Bosons with attraction between neighbours on the Lieb lattice at filling 1

Each site of the infinite Lieb lattice (A sites at the corners of squares and B sites on their edges) holds any number of bosons, n = b†b. An A site (1/3 of all) has 4 neighbours, and a B site has 2 neighbours.
H = −Σ_⟨ij⟩ K_ij − Σ_⟨ij⟩ n_i n_j + Σ u_i, with K_ij = b_i†b_j + h.c. and u = 6n(n − 1).
Bound e, the lowest energy per site at mean density ⟨n⟩ = 1.

Bounds and percentage ranges are rounded outwards (lower ends down, upper ends up). Gaps and other percentages come from the printed numbers.

Anderson's bound writes H as a sum of overlapping cluster Hamiltonians h, each at least its lowest level. A chemical potential handles the density: replacing u by v = u − 4.5n shifts e by −4.5. Each h conserves N = Σ n, so small N can be diagonalized (levels at or near the minimum are rounded down, to certified floors). For the tail of large N, h is bounded by a sum of one-site floors, since ±K_ij ≤ n_i + n_j, and 2n_i n_j ≤ n_i² + n_j².
A bond, from A to B, has h = −K₁₂ − n₁n₂ + ¼v₁ + ½v₂. On |0, 2⟩, |1, 1⟩, |2, 0⟩ it is [3/2, −√2, 0; −√2, −35/8, −√2; 0, −√2, 3/4]. For N = 0…4 the lowest levels are 0, −2.835, −5.0276, −5.025, −3.819. For whole n the floor is n² − 3.625n ≥ 2n − 7.875 on A and 2.5n² − 6.25n ≥ 2n − 6.5 on B, so h ≥ 2N − 14.375, which is at least −4.375 from N = 5 on. So e ≥ 4.5 + 4/3 × (−5.0276) ≥ −2.204.

For the star of bonds around an A site, let h be 0.94u − 0.02n at the centre, plus the mean of 1.46u + 1.96n − 3.36K − 3.88n n_centre over its 4 neighbours. For N = 0…7 the lowest levels are 0, −1.464, −2.364, −2.997, −3.3665, −3.364, −1.288, 1.377. For whole n the floor is 3.7n² − 9.02n ≥ 3n − 9.24 on the centre and 1.705n² − 2.54n ≥ 3n − 4.26 on each of 4 tips, so h ≥ 3N − 26.28, which is at least −2.28 from N = 8 on.
For the star of bonds around a B site, let h be 0.27u − 1.28n at the centre, plus the mean of 0.03u − 0.14n − 0.32K − 0.06n n_centre over its 2 neighbours. For N = 0…9 the lowest levels are 0, −1.321, −1.498, −1.621, −1.634, −1.573, −1.416, −1.178, −0.849, −0.438. For whole n the floor is 1.59n² − 3.22n ≥ 0.3n − 1.93 on the centre and 0.075n² − 0.32n ≥ 0.3n − 1.28 on each of 2 tips, so h ≥ 0.3N − 4.49, which is at least −1.49 from N = 10 on.
The stars add up to H with u replaced by u − 0.3n, so e ≥ 0.3 + 1/3 × (−3.3665) + 2/3 × (−1.634) ≥ −1.912.

Trial states bound e from above. The best Gutzwiller product of one-site states that was found has probabilities P(0), P(1), … ≈ 0.070, 0.796, 0.131, 0.003, <0.001, … with |⟨b⟩| = 0.73 on A, and 0.081, 0.872, 0.047, <0.001, … with |⟨b⟩| = 0.56 on B. From its unrounded amplitudes, on-site energy 0.9424, neighbours' interaction −1.3747 and hopping −1.083 give e ≤ −1.515. Products of clusters of 2 and 1 sites, holding 1/4 of the bonds, give −1.553. Those of 4 sites, holding 9/16 of the bonds, give −1.615. A pair gas starts from n = 1 everywhere, with energy −1.3333. Exciting a bond to (|2, 0⟩ + |0, 2⟩)/√2 costs Δ = 13, with matrix element τ = 2. Let ψ be the square root of a distribution that excites disjoint bonds with weight y² each, y = 0.14. As ψ ≥ 0 and no off-diagonal element of H is positive, other hops can be dropped, and a bond that is excited with probability w adds at most w(Δ − 2τ/y). The monomer–dimer recursion gives w ≥ 0.017868. With 4/3 bonds per site that adds at most −0.3709, so e ≤ −1.704.

In the table, a cluster's bonds first have equal weights within a class, each with its share of its ends. Then each u, n, K_ij and n_i n_j gets its own weight. The chemical potential is optimized for every entry. Sectors up to the listed N (lower for a row's smaller clusters) are certified one by one, on symmetric states, which hold the lowest level by Perron–Frobenius. A double star is a bond and every bond that touches it. An asterisk means that the tail's floor is reached, so a higher N could do better. Gaps from the reweighted bounds to −1.704 are relative to T = 0.681, the size of the retained hopping energy in the pair gas.
clusters | sites | N ≤ | states in the largest sector | e ≥ (equal) | e ≥ (reweighted) | gap | seconds
bonds | 2 | 24 | 25 | −2.204 | −2.204 | 73% | 0.06
stars | 5, 3 | 13 | 194 | −1.949 | −1.903* | 29% | 0.2
double stars | 6 | 18 | 7786 | −1.902 | −1.852* | 22% | 3

For the double stars, leaving the weights of n, of u or of the bonds unoptimized gives −1.854, −1.890 or −1.878. With all weights free, also making equivalent sites agree on every P(n) up to n = 4 gives −1.849. Thus −1.849 ≤ e ≤ −1.704, and the Gutzwiller bound is too high by 27% to 50% of T.

With the hopping scaled by s, using reweighted stars:
s | e ≥ | Gutzwiller e ≤ | its largest |⟨b⟩|
1/4 | −1.363 | −1.333 | 0
1/2 | −1.459 | −1.333 | 0
3/4 | −1.637 | −1.338 | 0.34
5/4 | −2.249 (limited by the tail) | −1.847 | 0.85
3/2 | −2.667 (limited by the tail) | −2.267 | 0.91
2 | −3.666 (limited by the tail) | −3.260 | 0.98
As e is concave in s, the true hopping energy at s = 1 is at least (−2.667 + 1.704)/0.5 = −1.926 and at most (−1.704 + 1.459)/0.5 = −0.49.